Free energy of a spin-3/2 Heisenberg cluster of six sites

Quantum spins a, b, c, d, e, f of size 3/2 have H = ΣJ S·S′ = a·c + b·c + b·e + c·d + c·f + d·e + e·f. With ħ and Boltzmann's constant 1, bound F = −T ln Z at T = 3.

Bounds are rounded outwards (lower ones down, upper ones up), and the gaps between them come from the printed numbers.

There are 4⁶ = 4096 states. With X = S(S + 1) = 15/4, the means mₙ of Hⁿ over them are m₁ = 0, m₂ = ΣJ²XX′/3 = (7×(15/4)²)/3 = 525/16 and, with no triangles, m₃ = −ΣJ³XX′/6 = −(7×(15/4)²)/6 = −525/32. Exact integer traces give the next ones as 869385/256, −1407075/256, 2257511205/4096.

Adding angular momenta, c·(a + b + d + f) ≥ −21/2 and e·(b + d + f) ≥ −33/4, so H ≥ −75/4. Parallel spins give the ceiling 63/4.

Z/4096 is the mean over the spectrum of φ(x) = exp(−(1/3)x), whose derivatives alternate in sign. A Gauss, Radau or Lobatto rule replaces the spectrum by a few weighted nodes with the same first K moments. It fixes none, one or both of those two ends as nodes, and the others are the roots of an orthogonal polynomial. By Hermite's remainder it overestimates Z if it has a node at −75/4, and otherwise underestimates it.
K = 2: Radau gives (7/82) φ(−75/4) + (75/82) φ(7/4) ≈ 44.22 + 0.51, so F ≥ −36.356.
   Radau gives (189/214) φ(−25/12) + (25/214) φ(63/4) ≈ 1.7686 + 0.0006, so F ≤ −26.664.
K = 3: Lobatto gives (119/2714) φ(−75/4) + 0.8864 φ(−5/16) + 0.06979 φ(63/4) ≈ 22.713 + 0.984 + 0.0004, so F ≥ −34.450.
   Gauss, from the roots of 16x² + 8x − 525, gives 0.4782 φ((−1 − √526)/4) + 0.5218 φ((−1 + √526)/4) ≈ 3.514 + 0.084, so F ≤ −28.794.
K = 4: Radau, from the roots of 6160x² − 23216x − 156107, gives 0.018823 φ(−75/4) + 0.62975 φ(−3.491) + 0.35143 φ(7.260) ≈ 9.75 + 2.02 + 0.03, so F ≥ −32.358.
   Radau, from the roots of 47600x² + 260464x − 1068825, gives 0.28950 φ(−8.2077) + 0.6773 φ(2.736) + 0.03322 φ(63/4) ≈ 4.465 + 0.272 + 0.0002, so F ≤ −29.619.
K = 5: Lobatto, from the roots of x² + 1.196x − 23.79, gives 0.0113212 φ(−75/4) + 0.4392 φ(−5.512) + 0.5266 φ(4.316) + 0.02289 φ(63/4) ≈ 5.865 + 2.758 + 0.125 + 0.0001, so F ≥ −31.460.
   Gauss, from the roots of x³ + 1.411x² − 102.8x − 29.88, gives 0.1414 φ(−10.73) + 0.6802 φ(−0.2897) + 0.1784 φ(9.610) ≈ 5.056 + 0.749 + 0.007, so F ≤ −30.233.
K = 6: Radau, from the roots of x³ − 4.8004x² − 79.385x + 127.52, gives 0.0069631 φ(−75/4) + 0.26339 φ(−7.686) + 0.61848 φ(1.512) + 0.11117 φ(10.97) ≈ 3.607 + 3.414 + 0.374 + 0.003, so F ≥ −30.957.
   Radau, from the roots of x³ + 8.6215x² − 63.335x − 191.79, gives 0.078624 φ(−12.468) + 0.56795 φ(−2.445) + 0.33805 φ(6.291) + 0.015380 φ(63/4) ≈ 5.017 + 1.283 + 0.042 + 8×10⁻⁵, so F ≤ −30.494.

Twenty traces took 15 s. Gaps are relative to −T ln 4096 − F, which is 5.74 at the last row's midpoint, and some odd K are skipped.
K | F ≥ | F ≤ | gap
6 | −30.957 | −30.494 | 8.1%
7 | −30.781 | −30.621 | 2.8%
8 | −30.720 | −30.670 | 0.87%
9 | −30.701 | −30.687 | 0.24%
10 | −30.6963 | −30.6927 | 0.063%
12 | −30.69466 | −30.69448 | 0.0031%
14 | −30.6945760 | −30.6945697 | 0.00011%
15 | −30.6945734 | −30.6945722 | 2.1×10⁻⁵%
For the lower bound at K = 6, the bond-by-bond floor −105/4 gives −31.787, and the floor −18.65 from a certified diagonalization gives −30.950.

The susceptibility has χT = tr M²e^(−H/T)/Z, with M = ΣSᶻ. The same rules bound that trace, on the spectrum weighted by M², and it is divided by the opposite bound on Z. The mean of M² over all states is ΣX/3 = 15/2, that of M²H is (2/9)ΣJXX′ = 175/8, and higher powers of H give 10525/32, 279295/128, 19680475/512, 656029735/2048. With K = 12:
T | F ≥ | F ≤ | χT ≥ | χT ≤
12 | −101.204 | −101.203 | 5.947 | 5.948
6 | −52.739 | −52.738 | 4.864 | 4.865
3 | −30.695 | −30.694 | 3.753 | 3.754
3/2 | −22.64 | −22.60 | 3.41 | 3.61
3/4 | −20.32 | −19.96 | 2.22 | 6.18